Weighted Anderson clusters for a spin-½ Heisenberg strip with five sites, one triangle, one pentagon and one pendant spin per cell

Each cell n ∈ ℤ has spins aₙ, bₙ, cₙ, dₙ and fₙ of length ½ (ħ = 1), and

H = Σₙ [aₙ·bₙ + aₙ·cₙ + 1.5 (aₙ·dₙ + bₙ·cₙ + cₙ·aₙ₊₁ + dₙ·fₙ + dₙ·bₙ₊₁)].

Bound the ground-state energy per cell, e, by sharing each coupling among its copies in a finite cluster, equally and then optimally.

Gaps come from the printed, rounded bounds.

If the translates of K add up to H, then e is at least K's lowest level. All bounds are verified and rounded outwards. On the consecutive sites a₁, b₁, c₁, d₁, f₁, a₂, b₂ (written a₁…b₂), equal shares give

K = (1/2) (a₁·b₁ + a₂·b₂) + a₁·c₁ + (3/2) (a₁·d₁ + b₁·c₁ + c₁·a₂ + d₁·f₁ + d₁·b₂).

The sectors of K begin at −3.5694 for total spin ½ (14 multiplets), −3.354 for 3/2 (14), −0.773 for 5/2 (6) and 2.375 for 7/2 (1). So e ≥ −3.570.

On a₁…c₂, equal shares give

K = (1/2) (a₁·b₁ + a₂·b₂ + a₁·c₁ + a₂·c₂) + (3/2) (a₁·d₁ + c₁·a₂ + d₁·f₁ + d₁·b₂) + (3/4) (b₁·c₁ + b₂·c₂).

The sectors of K begin at −3.718 for total spin 0 (14 multiplets), −3.479 for 1 (28), −2.841 for 2 (20), −0.753 for 3 (7) and 2.375 for 4 (1). So e ≥ −3.718.

The lowest multiplet has ⟨a₁·b₁⟩ = −0.56 and ⟨a₂·b₂⟩ = −0.04; ⟨a₁·c₁⟩ = 0.042 and ⟨a₂·c₂⟩ = 0.001; ⟨b₁·c₁⟩ = −0.11 and ⟨b₂·c₂⟩ = −0.62. To first order, moving part of a positive coupling to a copy with a higher mean raises the level, though the joint optimum need not follow this for every copy. Optimizing and rounding gives

K = 0.05 a₁·b₁ + 0.95 a₂·b₂ + 0.25 a₁·c₁ + 0.75 a₂·c₂ + 1.5 a₁·d₁ + 0.95 b₁·c₁ + 0.55 b₂·c₂ + 1.5 c₁·a₂ + 1.5 d₁·f₁ + 1.5 d₁·b₂.

The sectors of K begin at −3.527 for total spin 0, −3.519 for 1, −3.033 for 2, −0.752 for 3 and 2.375 for 4. So e ≥ −3.527.

Matrix-product states of bond dimension χ give e ≤ −2.689 (χ = 2), −3.156 (χ = 4), −3.215 (χ = 8), −3.244 (χ = 16), −3.249 (χ = 32) and −3.250 (χ = 48). For 12 of the 31 clusters tried, picked by their results, the table has the lower bound with equal shares, that level's total spin, and the bound with optimized shares. A gap is the distance to −3.250 as a fraction of |e| ≈ 3.250.

cluster | spins | states | equal shares | total spin | gap | optimized | gap | time
a₁…b₂ | 7 | 128 | −3.570 | ½ | 9.8% | −3.560 | 9.5% | 0.03 s
a₁…c₂ | 8 | 256 | −3.718 | 0 | 14% | −3.527 | 8.5% | 0.06 s
b₁…d₂ | 8 | 256 | −3.881 | 0 | 19% | −3.880 | 19% | 0.04 s
c₁…f₂ | 8 | 256 | −3.881 | 0 | 19% | −3.880 | 19% | 0.04 s
d₁…a₃ | 8 | 256 | −3.892 | 0 | 20% | −3.891 | 20% | 0.03 s
f₁…b₃ | 8 | 256 | −3.570 | degenerate | 9.8% | −3.560 | 9.5% | 0.03 s
a₁…d₂ | 9 | 512 | −3.612 | ½ | 11% | −3.463 | 6.6% | 0.1 s
a₁…f₂ | 10 | 1024 | −3.729 | 0 | 15% | −3.450 | 6.2% | 0.2 s
a₁…a₃ | 11 | 2048 | −3.610 | ½ | 11% | −3.376 | 3.9% | 0.2 s
a₁…b₃ | 12 | 4096 | −3.436 | 0 | 5.7% | −3.337 | 2.7% | 0.3 s
a₁…c₃ | 13 | 8192 | −3.497 | ½ | 7.6% | −3.335 | 2.6% | 0.5 s
d₁…b₄ | 14 | 16384 | −3.494 | 0 | 7.5% | −3.327 | 2.4% | 1 s

So −3.327 ≤ e ≤ −3.250. The lower bound comes from the row d₁…b₄, whose shares are listed below. The cluster d₁…a₃, which cuts a₁·d₁, c₁·a₂ on the left and a₃·b₃, a₃·c₃, a₃·d₃, d₂·b₃ on the right, leaves an optimized gap of 0.641, which is 2.3 times the 0.277 of a₁…c₂, which cuts c₀·a₁, d₀·b₁ on the left and a₂·d₂, c₂·a₃ on the right. On a₁…a₃ optimizing gains 0.234. With the rest kept equal, reweighting aₙ·bₙ and aₙ·cₙ alone recovers 20% of the unrounded gain; aₙ·dₙ, bₙ·cₙ, cₙ·aₙ₊₁ and dₙ·fₙ alone, 74% (separate gains need not add up).

On d₁…b₄, the rounded shares below, listed from left to right, prove e ≥ −3.327. At the optimum, some state of the lowest level gives all copies of a term one mean. The means are uncertified.

term | copies' means at equal shares | new shares | common mean at the optimum | trial state
aₙ·bₙ | −0.22, −0.15, −0.44 | 0.25, 0.76, −0.01 | −0.220 | −0.225
aₙ·cₙ | 0.07, 0.03 | 0.48, 0.52 | 0.050 | 0.051
aₙ·dₙ | −0.57, −0.38 | 0.33, 1.17 | −0.314 | −0.281
bₙ·cₙ | −0.46, −0.49 | 0.88, 0.62 | −0.422 | −0.397
cₙ·aₙ₊₁ | −0.47, −0.48 | 1.29, 0.21 | −0.505 | −0.510
dₙ·fₙ | −0.65, −0.36, −0.47 | 0.09, 0.5, 0.91 | −0.521 | −0.553
dₙ·bₙ₊₁ | −0.28, −0.22, −0.32 | 0.2, 0.66, 0.64 | −0.342 | −0.310

Periodic rings have the uncertified energies per cell −3.4054 for 2 cells (below [−3.327, −3.250]) and −3.1738 for 3 (above).

With coupling J on aₙ·dₙ, bₙ·cₙ, cₙ·aₙ₊₁, dₙ·fₙ and dₙ·bₙ₊₁, the cluster a₁…c₂ has these rounded best shares. The upper bounds use χ ≤ 16.

J | equal-share bound | shares of aₙ·bₙ | aₙ·cₙ | bₙ·cₙ | e ≥ | e ≤
0.375 | −1.328 | 0.32, 0.68 | 0.42, 0.58 | 0.28, 0.095 | −1.313 | −1.283
0.75 | −2.027 | 0.3, 0.7 | 0.6, 0.4 | 0.4, 0.35 | −1.915 | −1.754
2.25 | −5.447 | 0, 1 | 0.25, 0.75 | 1.5, 0.75 | −5.193 | −4.794
3 | −7.186 | −0.1, 1.1 | 0.1, 0.9 | 2.2, 0.8 | −6.858 | −6.357